Weighted clusters for a compass-type model on the Cairo pentagonal lattice, K = (−1, −1, −1)

Spins 1/2 with Pauli matrices σ = (X, Y, Z) sit on the infinite Cairo pentagonal lattice (the dual of the tiling 3².4.3.4). Its 2D cell has six sites (A1, A2, B1 to B4), and B3(0,−1) is B3 shifted by (0,−1) cells. Each cell's ten bonds form three symmetry classes:
class 1, K₁ = −1: x-bonds A1–B1, A2–B3(0,−1); y-bonds A1–B2, A2–B4 (making three-site paths)
class 2, K₂ = −1: x-bonds A1–B4(−1,0), A2–B2; y-bonds A1–B3, A2–B1(1,−1) (making three-site paths)
class 3, K₃ = −1: z-bonds B1–B2(0,1), B3–B4 (making dimers)
H = Σ K σᵞᵢσᵞⱼ counts each bond once. Here γ is the bond's own axis. Bound the ground-state energy per site, e.

Bounds are rounded outwards (lower ones down, upper ones up). Gaps and percentages come from the printed numbers.

Let k₁, k₂, k₃ be the means of ⟨σᵞσᵞ⟩ over each class. Then e = −(2/3)k₁ − (2/3)k₂ − (1/3)k₃. A symmetry that permutes the bonds' axes permutes X, Y and Z with them, by a rotation that includes time reversal if the permutation is odd. A site's half of its bonds splits by axis into anticommuting sums, with norms (1, 1) at A1 and (0.5, 0.5, 0.5) at B1. Their squares add, so e ≥ −(1/3)√(1² + 1²) − (2/3)√(0.5² + 0.5² + 0.5²) ≥ −1.0488.

Any state bounds e from above. These repeat a unit along the given cell vectors, perhaps with commuting or disjoint gates on top, so that interval arithmetic can evaluate them on the infinite lattice.
optimized unit | repeated by | e ≤
six unentangled spins | (1,0) (0,1) | −0.6666
six spins with 10 commuting gates exp(−iθSᶻSᶻ), one a bond, in local axes | (1,0) (0,1) | −0.8459
one 12-site cluster | (2,0) (0,1) | −0.8295
one 12-site cluster joined by three 4-site gates | (2,0) (0,1) | −0.8661

For Anderson's cluster bound, spread one cell's total couplings, −4 for k₁, −4 for k₂ and −2 for k₃, over the matching terms in a cluster, to make an operator W. Averaged over its symmetry copies, ⟨W⟩ = 6e in the ground state, so e ≥ λ/6 for its lowest eigenvalue λ. The weights can be tuned, and other terms added with weights that cancel over equivalent places, since neither changes that average. These are four of 34 clusters tried with tuned weights, each the best trade-off of bound and simplicity in its size range, except III, picked as a weaker contrast:
I, B1 with its three neighbours and two further sites: B1, B2(0,1), A2(−1,1), A1, B3, A2(0,1)
II, a pentagon with three of its seven neighbours: A1, B2, A2, B4, B3, B1(0,−1), A1(1,0), A2(0,1)
III, a class-3 bond with its four neighbours and two further sites: B1, B2(0,1), A1, A1(0,1), A2(0,1), A2(−1,1), B3, B4(−1,1)
IV, a pentagon with six of its seven neighbours: A1, B2, A2, B4, B3, B1(0,−1), A1(1,0), A2(0,1), B1(1,−1), B1, B3(0,−1)

The table has certified lower bounds on e, with the number of free weights in brackets. The gap is from a row's best bound to the best trial state's energy, relative to that energy's magnitude, 0.8661.
cluster | sites | bonds by class | equal weights | tuned weights | added pair terms | added four-site terms | gap | seconds
I | 6 | 2+3+1 | −1.0873 | −0.9897 (3) | −0.9897 (17) | −0.9897 (25) | 14% | 0.2
II | 8 | 3+3+2 | −0.9893 | −0.9617 (5) | −0.9617 (39) | not run | 11% | 0.5
III | 8 | 4+4+1 | −1.0230 | −0.9839 (2) | −0.9839 (9) | not run | 14% | 0.2
IV | 11 | 5+4+2 | −1.0053 | −0.9511 (8) | −0.9453 (89) | not run | 9.1% | 17
On IV, tuned weights close 39% of the gap from −1.0053 and added pair terms 4.2%.

Number the sites of IV from 1 to 11. Each row's terms share its weight evenly.
for | terms | equal weight | mean in a ground state of that W | tuned weight
k₁ | 1–2 | −0.8 | 0.395 | −1.3
k₁ | 1–10 | −0.8 | 0.793 | −0.2
k₁ | 3–4 | −0.8 | 0.421 | −2
k₁ | 3–11 | −0.8 | 0.629 | −0.5
k₁ | 5–8 | −0.8 | 0.763 | 0
k₂ | 1–5 | −1 | 0.504 | −0.2
k₂ | 2–3 | −1 | 0.460 | −2.1
k₂ | 3–9 | −1 | 0.716 | −0.5
k₂ | 4–7 | −1 | 0.788 | −1.2
k₃ | 2–6 | −1 | 0.765 | −1
k₃ | 4–5 | −1 | 0.396 | −1
Equal weights let k₁ be 0.395 on 1–2 but 0.793 on the equivalent 1–10. Tuning gives these two terms the weights −1.3 and −0.20, and both means become 0.586 in a mixture of the tuned W's lowest states. With these rounded weights, interval Cholesky factorization proves W ≥ −5.7086, so e ≥ −0.9515. The table's −0.9511 comes from a separate certificate, with the weights tuned to seven decimals.

The best lower bound is the table's entry for IV with added pair terms, whose certificate isn't printed. So −0.9453 ≤ e ≤ −0.8661, which is 0.1995 to 0.2787 below the unentangled state's −0.6666. Diagonalizing 12 sites with periods (1,1) (1,−1) gives an uncertified −0.9169.
uncertified mean | optimum of cluster IV | best trial state | difference × coefficient in e
k₁ | 0.5806 | 0.5397 | 0.0273
k₂ | 0.5868 | 0.5424 | 0.0296
k₃ | 0.5009 | 0.4344 | 0.0222
The last column adds up to 0.0791, which differs from cluster IV's gap of 0.0792 owing to rounding.

Retuning cluster IV, without added terms, at other values of K₃ gives these bounds, beside its uncertified means:
K₃ | e ≥ | k₁ | k₂ | k₃
−1.75 | −1.0843 | 0.56 | 0.56 | 0.58
−1.5 | −1.0373 | 0.57 | 0.58 | 0.55
−1.25 | −0.9928 | 0.57 | 0.59 | 0.52
−0.75 | −0.9136 | 0.60 | 0.62 | 0.42
−0.5 | −0.8822 | 0.61 | 0.63 | 0.33
0 | −0.8518 | 0.63 | 0.65 | 0.00
Used as a trial state at another K₃, the original ground state has energy e + ((1/3)k₃)(K₃ + 1), which can't be below that row's bound. Since e ≤ −0.8661, K₃ = 0 gives k₃ ≥ (−0.8518 + 0.8661)/(1/3) ≥ 0.042 and K₃ = −1.75 gives k₃ ≤ (−1.0843 + 0.8661)/(−0.25) ≤ 0.873.